The Neumann gap of a hexomino

· A B ·
C D E F

With ∂ψ/∂n = 0 on the boundary of these 6 unit squares, the continuum −∇² has λ₁ = 0. Bound λ₂. Where does the comparison with a graph lose?

Bounds are rounded outwards (lower ones down, upper ones up). Widths come from the printed bounds.

Let m be the mean of ψ on a square. Over adjacent pairs, Σ(m − m′)² ≤ ∫|∇ψ|², and the variance within the squares is at most ∫|∇ψ|²/π². Adding the variances between and within them gives 1/λ₂ ≤ 1/a + 1/π², where a is the gap of the squares' graph Laplacian.

Dropping BE leaves a tree. Join every pair of squares by its path. By Cauchy–Schwarz, 6/a is at most the largest total length of the paths through one link.

link | smaller side | sizes | each side's summed distances to it | total length
AD | AB | 2, 4 | 1, 4 | 2×4 + 4×1 + 2×4 = 20
DE | EF | 2, 4 | 1, 4 | 2×4 + 4×1 + 2×4 = 20
AB | B | 1, 5 | 0, 8 | 5 + 8 = 13
EF | F | 1, 5 | 0, 8 | 5 + 8 = 13
CD | C | 1, 5 | 0, 6 | 5 + 6 = 11

So a ≥ 3/10 and λ₂ ≥ 0.291. The full Laplacian has the diagonal (2, 2, 1, 3, 3, 1). With 0.657 taken off it, the pivots are 1.34, 0.598, 0.343, −2.24, 2.92, 0.00018. Only D's is negative, so a > 0.657 and λ₂ ≥ 0.615. From above, try a bilinear ψ with these corner values:

  ·   5   0  −5   ·
 23  12   0 −12 −23
 22  16   0 −16 −22

Summed from A to F, ∫|∇ψ|² = (556 + 556 + 472 + 1216 + 1216 + 472)/6 = 748, ∫ψ² = (916 + 916 + 12220 + 2368 + 2368 + 12220)/36 = 2584/3 and ∫ψ = 0. Without its mean, ψ gives λ₂ ≤ 0.869. On triangles of diameter h, Crouzeix–Raviart elements with Liu's correction, and conforming linear ones, give these lower and upper bounds:

h | edges | lower | upper | width/upper | time
1 | 42 | 0.694 | 0.863 | 20% | 6 ms
1/2 | 156 | 0.743 | 0.802 | 7.4% | 10 ms
1/4 | 600 | 0.760 | 0.782 | 2.8% | 20 ms
1/8 | 2352 | 0.7671 | 0.7750 | 1.0% | 90 ms (also bounding λ₃ to λ₆)

Test each step on an accurate normalized trial state, of energy 0.7710 (uncertified). Its Σ(m − m′)² is 0.623, which is 81% of that energy. Its means carry 94.1% of the norm, and their Rayleigh quotient on the graph is 0.662, against a ≈ 0.657. The largest jumps in m are 0.47 at DE, 0.40 at CD, 0.40 at EF and 0.25 at AB.